Stability against breakup of p π⁺ μ⁺ K⁻ K⁻

Five point charges move in continuous three-dimensional space, with H = Σ pᵢ²/2mᵢ + Σᵢ<ⱼ qᵢqⱼ/rᵢⱼ and ħ = 1. Particles 1 to 5 are p, K⁻, K⁻, π⁺, μ⁺, with charges +1, −1, −1, +1, +1 and masses 8.88, 4.672, 4.672, 1.321, 1 in muon masses, so that energies are in muonic hartree. Only Coulomb forces act, and nothing decays. E is the bottom of the spectrum, at zero total momentum, with identical particles symmetric in space. Labels such as 12 name groups of particles. Is there a bound state, and by how much?

All bounds are rounded outwards (lower ones down, upper ones up). Percentages come from the printed numbers and, except the first trial function's, are rounded down.

By the HVZ theorem the continuum starts at the lowest breakup into two fragments. A trial energy proves binding only against lower bounds on those. A fragment with no attraction counts as 0, and a pair with attraction −g/r and ν = 1/mᵢ + 1/mⱼ has −g²/(2ν). Triples are bounded below by a verified local energy (Barta) or by their pairs, and quadruples by a splitting into triples. Upper bounds come from Gaussians or from their own breakups. Rounded outwards:
12 (p K⁻), 13: g = 1, ν = 1/8.88 + 1/4.672, energy [−1.530673, −1.530672]
24 (K⁻ π⁺), 34: g = 1, ν = 1/4.672 + 1/1.321, energy [−0.514911, −0.514910]
25 (K⁻ μ⁺), 35: g = 1, ν = 1/4.672 + 1, energy [−0.411848, −0.411847]
123 (p K⁻ K⁻): [−1.611440, −1.599751], at least 4.5% below its pair 12
124 (p K⁻ π⁺), 134: [−1.533240, −1.530672], not shown to be below its pair 12
125 (p K⁻ μ⁺), 135: [−1.533640, −1.530672], not shown to be below its pair 12
234 (K⁻ K⁻ π⁺): [−0.554855, −0.551862], at least 7.1% below its pair 24
235 (K⁻ K⁻ μ⁺): [−0.446475, −0.444718], at least 7.9% below its pair 25
245 (K⁻ π⁺ μ⁺), 345: [−0.516455, −0.514910], not shown to be below its pair 24
1234 (p K⁻ K⁻ π⁺): [−2.387907, −2.120648]
1235 (p K⁻ K⁻ μ⁺): [−2.262329, −2.016494]
1245 (p K⁻ π⁺ μ⁺), 1345: [−1.533551, −1.530672]
2345 (K⁻ K⁻ π⁺ μ⁺): [−1.131693, −0.974446]

The breakups, up to symmetry, are:
fragments | their charges | energy
1234 + 5 | 0, +1 | [−2.387907, −2.120648]
245 + 13 | +1, 0 | [−2.047128, −2.045582]
125 + 34 | +1, 0 | [−2.048551, −2.045582]
1235 + 4 | 0, +1 | [−2.262329, −2.016494]
124 + 35 | +1, 0 | [−1.945088, −1.942519]
123 + 45 | −1, +2 | [−1.611440, −1.599751]
1245 + 3 | +2, −1 | [−1.533551, −1.530672]
2345 + 1 | 0, +1 | [−1.131693, −0.974446]
234 + 15 | −1, +2 | [−0.554855, −0.551862]
235 + 14 | −1, +2 | [−0.446475, −0.444718]
145 + 23 | +3, −2 | 0
The threshold is in [−2.387907, −2.120648].

A first trial function is exp(−Σ aᵢⱼrᵢⱼ²), with a₁₂ = a₁₃ = 1.1, a₂₄ = a₃₄ = 0.13, a₂₅ = a₃₅ = 0.0013 and the rest zero. Its kinetic energy is (3/2)Σaν ≈ (3/2)(2 × 1.1 × 0.3267 + 2 × 0.13 × 0.9710 + 2 × 0.0013 × 1.214) ≈ 1.462. Each ⟨1/r⟩ is √(8/(πΩ)), where Ω is the pair's resistance in a network of conductances aᵢⱼ: Ω₁₂ = Ω₁₃ = 0.8606, Ω₁₄ = 4.301, Ω₁₅ = 385.1, Ω₂₃ = 1.624, Ω₂₄ = Ω₃₄ = 4.252, Ω₂₅ = Ω₃₅ = 385.0, Ω₄₅ = 388.5. The potential energy is −2 × 1.720 + 0.7695 + 0.08132 + 1.252 − 2 × 0.7739 − 2 × 0.08133 + 0.08096 ≈ −2.967. The total, about −1.505, is 37% short of −2.387907.

Sums of such Gaussians, symmetrized and with every aᵢⱼ locally optimized as a random search adds terms, under a growing cap on their widths, give in ball arithmetic the upper bounds U. Margins are relative, and rounded down.
Gaussians | U | margin below −2.387907 | below −2.120648 (no proof) | seconds
1 | −1.7628 | −26.2% | −16.9% | 0.2
4 | −2.0318 | −15.0% | −4.19% | 0.8
12 | −2.1015 | −12.0% | −0.903% | 2.4
35 | −2.118279 | −11.3% | −0.112% | 5.1
100 | −2.120567 | −11.2% | −0.00382% | 12
300 | −2.120746 | −11.2% | 0.00462% | 52

The best U is 9.8×10⁻⁵ below the fragments' own upper bound, but two upper bounds prove nothing. Binding stays unproved until 1234 + 5 and 1235 + 4 can be shown to lie above −2.120746. A separate splitting of H into triples gives E ≥ −2.9192, so the binding energy is at most 0.799.

In the last trial state (⟨1/r⟩ is rounded so as to raise the energy, and ⟨r⟩ is uncertified):
pairs | qᵢqⱼ | ⟨1/r⟩ | ⟨r⟩ | ⟨r⟩ of the pair alone
12, 13 | −1 | 2.1074 | 0.873 | 0.490
14 | +1 | 0.74661 | 1.79 | –
15 | +1 | 0.0083293 | 154 | –
23 | +1 | 0.99665 | 1.35 | –
24, 34 | −1 | 0.88492 | 1.65 | 1.46
25, 35 | −1 | 0.0083310 | 154 | 1.82
45 | +1 | 0.0083209 | 154 | –